Ground-state bootstrap of a Fermi–Pasta–Ulam–Tsingou chain with fixed ends

On the whole of ℝ⁴, with ħ = 1, H = ½(p_x² + p_y² + p_z² + p_w²) + V and
  V = −[x² + (y − x)² + (z − y)² + (w − z)² + w²] + 0.1[x³ + (y − x)³ + (z − y)³ + (w − z)³ − w³] + [x⁴ + (y − x)⁴ + (z − y)⁴ + (w − z)⁴ + w⁴].
Bound the ground energy E₀ on both sides.

Bounds, including derived ones, are rounded outwards (lower ones down, upper ones up). Widths, growth factors and percentages come from the printed numbers.

Expanded, V = 2x⁴ − 4x³y + 6x²y² − 4xy³ + 2y⁴ − 4y³z + 6y²z² − 4yz³ + 2z⁴ − 4z³w + 6z²w² − 4zw³ + 2w⁴ + 0.3x²y − 0.3xy² + 0.3y²z − 0.3yz² + 0.3z²w − 0.3zw² − 2x² + 2xy − 2y² + 2yz − 2z² + 2zw − 2w². The ground state is invariant under (x, y, z, w) → (−w, −z, −y, −x). The partial derivatives of V are
  V_x = 8x³ − 12x²y + 12xy² − 4y³ + 0.6xy − 0.3y² − 4x + 2y
  V_y = −4x³ + 12x²y − 12xy² + 8y³ − 12y²z + 12yz² − 4z³ + 0.3x² − 0.6xy + 0.6yz − 0.3z² + 2x − 4y + 2z
  V_z = −4y³ + 12y²z − 12yz² + 8z³ − 12z²w + 12zw² − 4w³ + 0.3y² − 0.6yz + 0.6zw − 0.3w² + 2y − 4z + 2w
  V_w = −4z³ + 12z²w − 12zw² + 8w³ + 0.3z² − 0.6zw + 2z − 4w
Stationarity, ⟨[H, O]⟩ = 0, gives
  O = xp_x: ⟨p_x²⟩ = 8⟨x⁴⟩ − 12⟨x³y⟩ + 12⟨x²y²⟩ − 4⟨xy³⟩ + 0.6⟨x²y⟩ − 0.3⟨xy²⟩ − 4⟨x²⟩ + 2⟨xy⟩
  O = yp_y: ⟨p_y²⟩ = −4⟨x³y⟩ + 12⟨x²y²⟩ − 12⟨xy³⟩ + 8⟨y⁴⟩ − 12⟨y³z⟩ + 12⟨y²z²⟩ − 4⟨yz³⟩ + 0.3⟨x²y⟩ − 0.6⟨xy²⟩ + 0.6⟨y²z⟩ − 0.3⟨yz²⟩ + 2⟨xy⟩ − 4⟨y²⟩ + 2⟨yz⟩
  O = p_x: 8⟨x³⟩ − 12⟨x²y⟩ + 12⟨xy²⟩ − 4⟨y³⟩ + 0.6⟨xy⟩ − 0.3⟨y²⟩ − 4⟨x⟩ + 2⟨y⟩ = 0
  O = p_y: −4⟨x³⟩ + 12⟨x²y⟩ − 12⟨xy²⟩ + 8⟨y³⟩ − 12⟨y²z⟩ + 12⟨yz²⟩ − 4⟨z³⟩ + 0.3⟨x²⟩ − 0.6⟨xy⟩ + 0.6⟨yz⟩ − 0.3⟨z²⟩ + 2⟨x⟩ − 4⟨y⟩ + 2⟨z⟩ = 0
  O = xp_y − yp_x: −4⟨x⁴⟩ + 4⟨x³y⟩ − 4⟨xy³⟩ − 12⟨xy²z⟩ + 12⟨xyz²⟩ − 4⟨xz³⟩ + 4⟨y⁴⟩ + 0.3⟨x³⟩ − 0.6⟨x²y⟩ − 0.6⟨xy²⟩ + 0.6⟨xyz⟩ − 0.3⟨xz²⟩ + 0.3⟨y³⟩ + 2⟨x²⟩ + 2⟨xz⟩ − 2⟨y²⟩ = 0
  O = xp_z − zp_x: −8⟨x³z⟩ + 12⟨x²yz⟩ − 4⟨xy³⟩ − 12⟨xyz²⟩ + 8⟨xz³⟩ − 12⟨xz²w⟩ + 12⟨xzw²⟩ − 4⟨xw³⟩ + 4⟨y³z⟩ + 0.3⟨xy²⟩ − 1.2⟨xyz⟩ + 0.6⟨xzw⟩ − 0.3⟨xw²⟩ + 0.3⟨y²z⟩ + 2⟨xy⟩ + 2⟨xw⟩ − 2⟨yz⟩ = 0
So E₀ = ⟨ε⟩, with ε = 6x⁴ − 12x³y + 18x²y² − 12xy³ + 6y⁴ − 12y³z + 18y²z² − 12yz³ + 6z⁴ − 12z³w + 18z²w² − 12zw³ + 6w⁴ + 0.75x²y − 0.75xy² + 0.75y²z − 0.75yz² + 0.75z²w − 0.75zw² − 4x² + 4xy − 4y² + 4yz − 4z² + 4zw − 4w².

Every state has ⟨O†O⟩ ≥ 0, and the ground state also has ⟨O†[H, O]⟩ ≥ 0, as O cannot lower its energy. For O = ∂_x + W, with a polynomial W, these are ⟨P⟩ ≥ 0 and ⟨N⟩ ≥ 0, where
  P = xV_x + W² − W_x, N = ½V_xx − 2WV_x + 0.5|∇W|², and likewise in the other variables.

From below:
  O = ∂_x + 1.1x − 0.4y − 0.1z + 0.1x² + 0.1xy − 0.1y²: P₁ = 8.01x⁴ − 11.98x³y + 11.99x²y² − 4.02xy³ + 0.01y⁴ + 0.22x³ + 0.74x²y − 0.02x²z − 0.6xy² − 0.02xyz + 0.08y³ + 0.02y²z − 2.79x² + 1.12xy − 0.22xz + 0.16y² + 0.08yz + 0.01z² − 0.2x − 0.1y − 1.1
  O = ∂_y − 0.4x + 1.1y − 0.4z − 0.1w + 0.1x² − 0.1xy + 0.1yz − 0.1z²: P₂ = 0.01x⁴ − 4.02x³y + 12.01x²y² + 0.02x²yz − 0.02x²z² − 12xy³ − 0.02xy²z + 0.02xyz² + 8y⁴ − 12y³z + 12.01y²z² − 4.02yz³ + 0.01z⁴ − 0.08x³ + 0.6x²y − 0.08x²z − 0.02x²w − 0.82xy² + 0.02xyw + 0.08xz² + 0.82y²z − 0.6yz² − 0.02yzw + 0.08z³ + 0.02z²w + 0.16x² + 1.12xy + 0.32xz + 0.08xw − 2.79y² + 1.12yz − 0.22yw + 0.16z² + 0.08zw + 0.01w² + 0.1x − 0.1z − 1.1
  O = ∂_z − 0.1x − 0.4y + 1.1z − 0.4w + 0.1y² − 0.1yz + 0.1zw − 0.1w²: P₃ = 0.01y⁴ − 4.02y³z + 12.01y²z² + 0.02y²zw − 0.02y²w² − 12yz³ − 0.02yz²w + 0.02yzw² + 8z⁴ − 12z³w + 12.01z²w² − 4.02zw³ + 0.01w⁴ − 0.02xy² + 0.02xyz − 0.02xzw + 0.02xw² − 0.08y³ + 0.6y²z − 0.08y²w − 0.82yz² + 0.08yw² + 0.82z²w − 0.6zw² + 0.08w³ + 0.01x² + 0.08xy − 0.22xz + 0.08xw + 0.16y² + 1.12yz + 0.32yw − 2.79z² + 1.12zw + 0.16w² + 0.1y − 0.1w − 1.1
  O = ∂_w − 0.1y − 0.4z + 1.1w + 0.1z² − 0.1zw − 0.1w²: P₄ = 0.01z⁴ − 4.02z³w + 11.99z²w² − 11.98zw³ + 8.01w⁴ − 0.02yz² + 0.02yzw + 0.02yw² − 0.08z³ + 0.6z²w − 0.74zw² − 0.22w³ + 0.01y² + 0.08yz − 0.22yw + 0.16z² + 1.12zw − 2.79w² + 0.1z + 0.2w − 1.1
  ε − 0.5P₁ − 0.5P₂ − 0.5P₃ − 0.5P₄ = 1.99x⁴ − 4x³y + 6x²y² − 0.01x²yz + 0.01x²z² − 3.99xy³ + 0.01xy²z − 0.01xyz² + 1.99y⁴ − 3.99y³z + 5.99y²z² − 0.01y²zw + 0.01y²w² − 3.99yz³ + 0.01yz²w − 0.01yzw² + 1.99z⁴ − 3.99z³w + 6z²w² − 4zw³ + 1.99w⁴ − 0.07x³ + 0.08x²y + 0.05x²z + 0.01x²w − 0.03xy² − 0.01xyw − 0.04xz² + 0.01xzw − 0.01xw² + 0.03y²z + 0.04y²w − 0.03yz² − 0.05yw² + 0.03z²w − 0.08zw² + 0.07w³ − 2.69x² + 2.84xy + 0.06xz − 0.08xw − 2.77y² + 2.8yz + 0.06yw − 2.77z² + 2.84zw − 2.69w² + 0.05x − 0.05w + 2.2
This is −0.2 plus a sum of squares, whose exact Gram matrix has size 14.
Hence E₀ ≥ −0.2.

From above:
  O = ∂_x + 4.1x − 0.2y − 0.1z − 0.1w: N₅ = −65.6x⁴ + 101.6x³y + 1.6x³z + 1.6x³w − 103.2x²y² − 2.4x²yz − 2.4x²yw + 37.6xy³ + 2.4xy²z + 2.4xy²w − 1.6y⁴ − 0.8y³z − 0.8y³w − 4.92x²y + 2.7xy² + 0.12xyz + 0.12xyw − 0.12y³ − 0.06y²z − 0.06y²w + 44.8x² − 30xy − 0.8xz − 0.8xw + 6.8y² + 0.4yz + 0.4yw + 0.3y + 6.435
  O = ∂_y − 0.2x + 4.5y − 0.1w: N₆ = −1.6x⁴ + 40.8x³y − 0.8x³w − 112.8x²y² + 2.4x²yw + 111.2xy³ − 4.8xy²z − 2.4xy²w + 4.8xyz² − 1.6xz³ − 72y⁴ + 108y³z + 1.6y³w − 108y²z² − 2.4y²zw + 36yz³ + 2.4yz²w − 0.8z³w + 0.12x³ − 2.94x²y + 0.06x²w + 5.4xy² + 0.24xyz − 0.12xyw − 0.12xz² − 5.4y²z + 2.7yz² + 0.12yzw − 0.06z²w + 6.8x² − 31.6xy + 0.8xz + 0.4xw + 48y² − 30yz − 0.8yw + 6z² + 0.4zw − 0.3x + 0.3z + 8.15
  O = ∂_z − 0.1x + 4.5z − 0.2w: N₇ = −0.8xy³ + 2.4xy²z − 2.4xyz² + 1.6xz³ − 2.4xz²w + 2.4xzw² − 0.8xw³ + 36y³z − 1.6y³w − 108y²z² + 4.8y²zw + 108yz³ − 4.8yz²w − 72z⁴ + 111.2z³w − 112.8z²w² + 40.8zw³ − 1.6w⁴ + 0.06xy² − 0.12xyz + 0.12xzw − 0.06xw² − 2.7y²z + 0.12y²w + 5.4yz² − 0.24yzw − 5.4z²w + 2.94zw² − 0.12w³ + 0.4xy − 0.8xz + 0.4xw + 6y² − 30yz + 0.8yw + 48z² − 31.6zw + 6.8w² − 0.3y + 0.3w + 8.15
  O = ∂_w − 0.1x − 0.1y − 0.2z + 4.1w: N₈ = −0.8xz³ + 2.4xz²w − 2.4xzw² + 1.6xw³ − 0.8yz³ + 2.4yz²w − 2.4yzw² + 1.6yw³ − 1.6z⁴ + 37.6z³w − 103.2z²w² + 101.6zw³ − 65.6w⁴ + 0.06xz² − 0.12xzw + 0.06yz² − 0.12yzw + 0.12z³ − 2.7z²w + 4.92zw² + 0.4xz − 0.8xw + 0.4yz − 0.8yw + 6.8z² − 30zw + 44.8w² − 0.3z + 6.435
  −ε − 0.11N₅ − 0.097N₆ − 0.097N₇ − 0.11N₈ = 1.3712x⁴ − 3.1336x³y − 0.176x³z − 0.0984x³w + 4.2936x²y² + 0.264x²yz + 0.0312x²yw − 2.8448xy³ − 0.0312xy²z − 0.0312xy²w − 0.2328xyz² + 0.088xz³ − 0.0312xz²w + 0.0312xzw² − 0.0984xw³ + 1.16y⁴ − 1.88y³z + 0.088y³w + 2.952y²z² − 0.2328y²zw − 1.88yz³ − 0.0312yz²w + 0.264yzw² − 0.176yw³ + 1.16z⁴ − 2.8448z³w + 4.2936z²w² − 3.1336zw³ + 1.3712w⁴ − 0.01164x³ + 0.07638x²y − 0.00582x²w − 0.07662xy² − 0.02484xyz − 0.00156xyw + 0.00504xz² + 0.00156xzw + 0.00582xw² + 0.0132y³ + 0.0423y²z − 0.00504y²w − 0.0423yz² + 0.02484yzw − 0.0132z³ + 0.07662z²w − 0.07638zw² + 0.01164w³ − 1.5876x² + 2.3264xy + 0.044xz + 0.0984xw − 1.986y² + 1.732yz + 0.044yw − 1.986z² + 2.3264zw − 1.5876w² + 0.0291x − 0.0039y + 0.0039z − 0.0291w − 2.9968
This is −4.6 plus a sum of squares, whose exact Gram matrix has size 15.
Hence E₀ ≤ 4.6.

Give weight 1 to x, y, z and w and weight 2 to each momentum. Both conditions, for all O up to a total weight, and stationarity, for products of two such O, form a semidefinite program in the moments. Its least and greatest ⟨H⟩ bound E₀, and its duals are checked exactly. The width between the bounds is relative to the zero-point energy, E₀ − min V ≈ 3.12.

constraints | free moments | lower | upper | width | seconds
⟨V⟩ with position moments only | 37 | −1.2563 | none | — | 0.03
weight 2, without ⟨O†[H, O]⟩ ≥ 0 | 33 | 0.002 | none | — | 0.07
weight 2 (19 operators) | 53 | 0.002 | 3.76 | 1.2 | 0.1
weight 3 (55 operators) | 205 | 1.951 | 2.35 | 0.13 | 6

Trial states give E₀ ≤ 2.45 (Hartree product) and E₀ ≤ 1.986 (20 oscillator states a variable). The bootstrap's upper bound passes the first at weight 3.

With constraints left out at weight 3, each bound's distance from the opposite end of the best interval, [1.951, 1.986], grows by the factor in brackets:

restriction | lower | upper
no O above weight 2 mixes variables | 1.12 (×25) | 3.23 (×3.2)
⟨O†O⟩ only without momenta | −1.35 (×95) | 3.53 (×4.0)
⟨O†[H, O]⟩ ≥ 0 only to weight 2, stationarity kept | 0.002 (×57) | 3.76 (×4.5)
⟨O†O⟩ only to weight 2 | 0.002 (×57) | 3.76 (×4.5)
no O of weight 3 acts on y or z | 0.71 (×36) | 3.53 (×4.0)

The same constraints bound other means. The further columns are uncertified.

mean of | certified at weight 3 | a loose optimum at weight 2, without ⟨O†[H, O]⟩ ≥ 0 | Hartree product state
x | [−0.07, 0.09] | 0.0032 | 0.021
y | [−0.041, 0.046] | 0.00089 | 0.0050
x² | [0.300, 0.387] | 0.60 | 0.26
y² | [0.30, 0.44] | 0.71 | 0.20
xy | [0.098, 0.192] | 0.30 | 0.00011
yw | [0.03, 0.14] | 0.19 | −0.00011
x⁴ | [0.270, 0.352] | 0.36 | 0.18
p_x² | [0.93, 1.12] | 0.54 | 1.01

O = 0.75x + y + z + 0.75w − 0.02x² − 0.01xy + 0.01zw + 0.02w² has zero mean, ⟨O[H, O]⟩ ≤ 1.5692 and ⟨O²⟩ ≥ 1.7172, so E₁ − E₀ ≤ 0.914 (diagonalization gives 0.759). The variance of y is at least 0.297, so the dipole sum rule makes its polarizability at least 4 × 0.297² ≥ 0.352. A Gaussian with variances 0.24, 0.2, 0.2 and 0.24, centred at (0.02, 0.01, −0.01, −0.02), gives E₀ ≤ 2.518, above the best upper bound by 17% of the zero-point energy.